Lehmann's and Ritz's bounds from two functions for a quartic potential in four dimensions

(a) A particle in four dimensions has H = −∇² + V with V = r⁴/5 (ħ²/2m = 1). E₀ < E₁ < … are its levels among radial states. Enclose E₀ and E₁ with 2 × 2 matrices.
(b) E₀ < E₁ < … are its levels with angular momentum ℓ = 2. The rest is as in (a).

Bounds, including those on roots, are rounded outwards (lower ones down, upper ones up). Percentage gaps come from the rounded numbers as printed.

(a) Here ∇²ψ = ψ″ + 3ψ′/r, with weight r³.

The harmonic potential V₀ = 16r²/9 has levels eₙ = (4/3)(4n + 4). Since
  V − V₀ + 4 = r⁴/5 − 16r²/9 + 4 = (1/5)(r² − 40/9)² + 4/81 ≥ 0
min–max gives E₂ ≥ 16 − 4 = 12.

Put K = H − 12, and take χ₁ = φ = e^(−3r²/4) and χ₂ = r²φ. Then Kχ₁ = (r⁴/5 − 9r²/4 − 6)φ and Kχ₂ = (r⁶/5 − 9r⁴/4 − 8)φ. Averaging over the normalized φ², ⟨rⁿ⁺²⟩/⟨rⁿ⟩ = (n + 4)/3, so ⟨r²⟩ = 4/3, ⟨r⁴⟩ = 8/3, ⟨r⁶⟩ = 64/9, ⟨r⁸⟩ = 640/27, ⟨r¹⁰⟩ = 2560/27 and ⟨r¹²⟩ = 35840/81. Then
  A₁₁ = (χ₁, Kχ₁) = ⟨r⁴/5 − 9r²/4 − 6⟩ = 8/15 − 3 − 6 = −127/15
  A₁₂ = (χ₁, Kχ₂) = ⟨r⁶/5 − 9r⁴/4 − 8⟩ = 64/45 − 6 − 8 = −566/45
  A₂₂ = (χ₂, Kχ₂) = ⟨r⁸/5 − 9r⁶/4 − 8r²⟩ = 128/27 − 16 − 32/3 = −592/27
  B₁₁ = (Kχ₁, Kχ₁) = ⟨r⁸/25 − 9r⁶/10 + 213r⁴/80 + 27r² + 36⟩ = 128/135 − 32/5 + 71/10 + 36 + 36 = 3977/54
  B₁₂ = (Kχ₁, Kχ₂) = ⟨r¹⁰/25 − 9r⁸/10 + 309r⁶/80 + 119r⁴/10 + 18r² + 48⟩ = 512/135 − 64/3 + 412/15 + 476/15 + 24 + 48 = 15344/135
  B₂₂ = (Kχ₂, Kχ₂) = ⟨r¹²/25 − 9r¹⁰/10 + 81r⁸/16 − 16r⁶/5 + 36r⁴ + 64⟩ = 7168/405 − 256/3 + 120 − 1024/45 + 96 + 64 = 76792/405
and the overlaps are S = [[1, 4/3], [4/3, 8/3]]. A is negative definite, with determinant 55564/2025.

Write E = 12 − s. Ritz's det(A + sS) = 0 is 450s² − 5550s + 13891 = 0, with roots of at least 8.8422 and 3.491. Lehmann's det(B + sA) = 0 is 375057s² − 4934496s + 14297363 = 0, with roots of at most 8.8486 and 4.3082. The latter is Ritz's method for 1/K on the vectors Kχ, and gives lower bounds on E₀ and E₁, since K has no third negative level.

So 3.1514 ≤ E₀ ≤ 3.1578 and 7.6918 ≤ E₁ ≤ 8.5090, gaps of 0.13% and 17% of the numerical spacing. The uncertified numerical values are 3.15456 and 8.07679.

(b) Writing ψ = r²Yf(r), with Y a spherical harmonic, makes f a radial function in 8 dimensions, with ∇²f = f″ + 7f′/r and weight r⁷.

The harmonic potential V₀ = 9r²/4 has levels eₙ = (3/2)(4n + 8). Since
  V − V₀ + 19/3 = r⁴/5 − 9r²/4 + 19/3 = (1/5)(r² − 45/8)² + 1/192 ≥ 0
min–max gives E₂ ≥ 24 − 19/3 = 53/3.

Put K = H − 53/3, and take χ₁ = φ = e^(−3r²/4) and χ₂ = r²φ. Then Kχ₁ = (r⁴/5 − 9r²/4 − 17/3)φ and Kχ₂ = (r⁶/5 − 9r⁴/4 + r²/3 − 16)φ. Averaging over the normalized φ², ⟨rⁿ⁺²⟩/⟨rⁿ⟩ = (n + 8)/3, so ⟨r²⟩ = 8/3, ⟨r⁴⟩ = 80/9, ⟨r⁶⟩ = 320/9, ⟨r⁸⟩ = 4480/27, ⟨r¹⁰⟩ = 71680/81 and ⟨r¹²⟩ = 143360/27. Then
  A₁₁ = (χ₁, Kχ₁) = ⟨r⁴/5 − 9r²/4 − 17/3⟩ = 16/9 − 6 − 17/3 = −89/9
  A₁₂ = (χ₁, Kχ₂) = ⟨r⁶/5 − 9r⁴/4 + r²/3 − 16⟩ = 64/9 − 20 + 8/9 − 16 = −28
  A₂₂ = (χ₂, Kχ₂) = ⟨r⁸/5 − 9r⁶/4 + r⁴/3 − 16r²⟩ = 896/27 − 80 + 80/27 − 128/3 = −2336/27
  B₁₁ = (Kχ₁, Kχ₁) = ⟨r⁸/25 − 9r⁶/10 + 671r⁴/240 + 51r²/2 + 289/9⟩ = 896/135 − 32 + 671/27 + 68 + 289/9 = 498/5
  B₁₂ = (Kχ₁, Kχ₂) = ⟨r¹⁰/25 − 9r⁸/10 + 959r⁶/240 + 44r⁴/5 + 307r²/9 + 272/3⟩ = 14336/405 − 448/3 + 3836/27 + 704/9 + 2456/27 + 272/3 = 116636/405
  B₂₂ = (Kχ₂, Kχ₂) = ⟨r¹²/25 − 9r¹⁰/10 + 1247r⁸/240 − 79r⁶/10 + 649r⁴/9 − 32r²/3 + 256⟩ = 28672/135 − 7168/9 + 69832/81 − 2528/9 + 51920/81 − 256/9 + 256 = 116872/135
and the overlaps are S = [[1, 8/3], [8/3, 80/9]]. A is negative definite, with determinant 17392/243.

Write E = 53/3 − s. Ritz's det(A + sS) = 0 is 27s² − 381s + 1087 = 0, with roots of at least 10.1412 and 3.9698. Lehmann's det(B + sA) = 0 is 1467450s² − 21544515s + 67398964 = 0, with roots of at most 10.1619 and 4.5199.

So 7.5047 ≤ E₀ ≤ 7.5255 and 13.1467 ≤ E₁ ≤ 13.6969, gaps of 0.35% and 9.2% of the numerical spacing. The uncertified numerical values are 7.51071 and 13.46866.